Does a stack of three dielectric layers reflect at every angle up to 45°?

An infinite stack of period 1 has thicknesses d = 0.2, 0.7 and 0.1 and permittivities ε = 4, 2.5 and 20. Let ν be the period over the vacuum wavelength, and λ = (2πν)². Light that has angle θ in vacuum obeys −(p u′)′ = λ w u, with p = 1 and w = ε − sin²θ for TE waves, or p = 1/ε and w = 1 − sin²θ/ε for TM waves. The first gap runs from ν₁ to ν₂. Is any frequency in it for both polarizations and all θ ≤ 45°?

Bounds are rounded outwards (lower ones down, upper ones up). Percentages come from the printed numbers.

As θ grows w falls, so by min–max every edge rises, and only ν₂ at 0° and ν₁ at 45° matter. At 0° the two polarizations have the same bands, so start there with TE. The edges are the two lowest antiperiodic eigenvalues λⱼ = 1/xⱼ, and by Hadamard's theorem the period's transfer matrix has (2 + tr T)/4 = Π(1 − λxⱼ). A layer with r = d/p, m = wd and φ² = λrm multiplies (u, pu′) by [[cos φ, r sin φ/φ], [−λm sin φ/φ, cos φ]]. The running product T is a power series with exact rational coefficients, shown here cut short and rounded:

through layer | r | m | T₁₁ | T₁₂ | T₂₁ | T₂₂
1 | 0.2 | 0.8 | 1 − 0.08λ + 0.0010667λ² | 0.2 − 0.0053333λ | −0.8λ + 0.021333λ² | 1 − 0.08λ + 0.0010667λ²
2 | 0.7 | 1.75 | 1 − 1.2525λ + 0.24186λ² | 0.9 − 0.32675λ | −2.55λ + 1.0086λ² | 1 − 1.0425λ + 0.19338λ²
3 | 0.1 | 2 | 1 − 1.6075λ + 0.47814λ² | 1 − 0.52433λ | −4.55λ + 3.8353λ² | 1 − 2.9425λ + 1.0128λ²

The full, unrounded product has
(2 + tr T)/4 ≈ 1 − 1.1375 λ + 0.3727349 λ² − 0.04780361 λ³ + 0.003265984 λ⁴ − 0.0001386298 λ⁵ + …

The xⱼ are the Green's operator's eigenvalues, all positive, and Newton's identities give its traces sₙ = Σ xⱼⁿ:
s₁ = Σr Σm/4 = 1×4.55/4 = 1.1375
s₂ ≈ 1.1375 s₁ − 0.3727349 × 2 ≈ 0.5484365
s₃ ≈ 1.1375 s₂ − 0.3727349 s₁ + 0.04780361 × 3 ≈ 0.3432714
s₄ ≈ 1.1375 s₃ − 0.3727349 s₂ + 0.04780361 s₁ − 0.003265984 × 4 ≈ 0.2273625
s₅ ≈ 1.1375 s₄ − 0.3727349 s₃ + 0.04780361 s₂ − 0.003265984 s₁ + 0.0001386298 × 5 ≈ 0.1538709

Since x₁ ≤ s₁, ν₁ ≥ 0.149 (Lyapunov, Krein). The ratio sₙ/sₙ₋₁ bounds x₁ from below, being a weighted mean of the xⱼ. Likewise the roots of (s₃ − xs₂)(s₅ − xs₄) = (s₄ − xs₃)² are Ritz values, and bound x₁ and x₂ from below. From these s₂ to s₅, x² − 0.924582x + 0.164139 ≈ 0, so x₁ ≥ 0.68494 and x₂ ≥ 0.239. Each leaves less of s₅ for the other: x₁⁵ + x₂⁵ ≤ s₅, with x₂ ≤ x₁, gives x₁ ≤ 0.68706 and x₂ ≤ 0.316. The exact traces confirm all four. Without rounding, in terms of ν = 1/(2π√x), and ending at other traces, against a true gap of about 0.114433 (uncertified, from the roots of 2 + tr T):

last trace | ν₁ | ν₂ | share of the gap proved
1 | ≥ 0.149 | ≥ 0.211 | none
2 | [0.184, 0.230] | ≥ 0.219 | none
3 | [0.190, 0.202] | ≥ 0.234 | 28.0%
4 | [0.1915, 0.1944] | [0.252, 0.472] | 50.3%
5 | [0.19201, 0.19231] | [0.283, 0.326] | 79.3%
6 | [0.192085, 0.192106] | [0.3010, 0.3093] | 95.2%
7 | [0.1920912, 0.1920926] | [0.3055, 0.3070] | 99.1%
8 | [0.1920915, 0.1920917] | [0.30635, 0.30661] | 99.8%
9 | [0.1920916, 0.1920917] | [0.306494, 0.306538] | 99.97%

For TM at 45°:

through layer | r | m | T₁₁ | T₁₂ | T₂₁ | T₂₂
1 | 0.8 | 0.175 | 1 − 0.07λ + 0.00081667λ² | 0.8 − 0.018667λ | −0.175λ + 0.0040833λ² | 1 − 0.07λ + 0.00081667λ²
2 | 1.75 | 0.56 | 1 − 0.86625λ + 0.1323λ² | 2.55 − 0.819λ | −0.735λ + 0.2205λ² | 1 − 1.008λ + 0.15876λ²
3 | 2 | 0.0975 | 1 − 2.4338λ + 0.70712λ² | 4.55 − 3.1486λ | −0.8325λ + 0.37979λ² | 1 − 1.3541λ + 0.34656λ²

The full, unrounded product has
(2 + tr T)/4 ≈ 1 − 0.94696875 λ + 0.2634190 λ² − 0.02878242 λ³ + 0.001677795 λ⁴ − 6.079799×10⁻⁵ λ⁵ + …

s₁ = Σr Σm/4 = 4.55×0.8325/4 = 0.94696875
s₂ ≈ 0.94696875 s₁ − 0.2634190 × 2 ≈ 0.3699118
s₃ ≈ 0.94696875 s₂ − 0.2634190 s₁ + 0.02878242 × 3 ≈ 0.1871926
s₄ ≈ 0.94696875 s₃ − 0.2634190 s₂ + 0.02878242 s₁ − 0.001677795 × 4 ≈ 0.1003686
s₅ ≈ 0.94696875 s₄ − 0.2634190 s₃ + 0.02878242 s₂ − 0.001677795 s₁ + 6.079799×10⁻⁵ × 5 ≈ 0.05509797

From these s₂ to s₅, x² − 0.763556x + 0.115064 ≈ 0, so x₁ ≥ 0.55696 and x₂ ≥ 0.206. Then x₁ ≤ 0.55930 and x₂ ≤ 0.273. The exact traces confirm all four. Without rounding, in terms of ν = 1/(2π√x), and ending at other traces, against a true gap of about 0.116317:

last trace | ν₁ | ν₂ | share of the gap proved
1 | ≥ 0.163 | ≥ 0.231 | none
2 | [0.204, 0.255] | ≥ 0.242 | none
3 | [0.210, 0.224] | ≥ 0.256 | 27.5%
4 | [0.2121, 0.2160] | [0.273, 0.517] | 49.0%
5 | [0.21281, 0.21326] | [0.304, 0.351] | 78.0%
6 | [0.212930, 0.212963] | [0.3235, 0.3323] | 95.0%
7 | [0.2129401, 0.2129424] | [0.3282, 0.3298] | 99.1%
8 | [0.2129408, 0.2129410] | [0.32909, 0.32934] | 99.9%
9 | [0.2129408, 0.2129409] | [0.329229, 0.329271] | 99.98%

So ν₁ at 45° lies in [0.2129408, 0.2129409] for TM, and nine traces likewise put it in [0.1991, 0.1992] for TE, against [0.306494, 0.306538] for ν₂ at 0°. Hence 0.2129409 < ν < 0.306494 is in the gap throughout, which is 82% of the gap proved at 0°.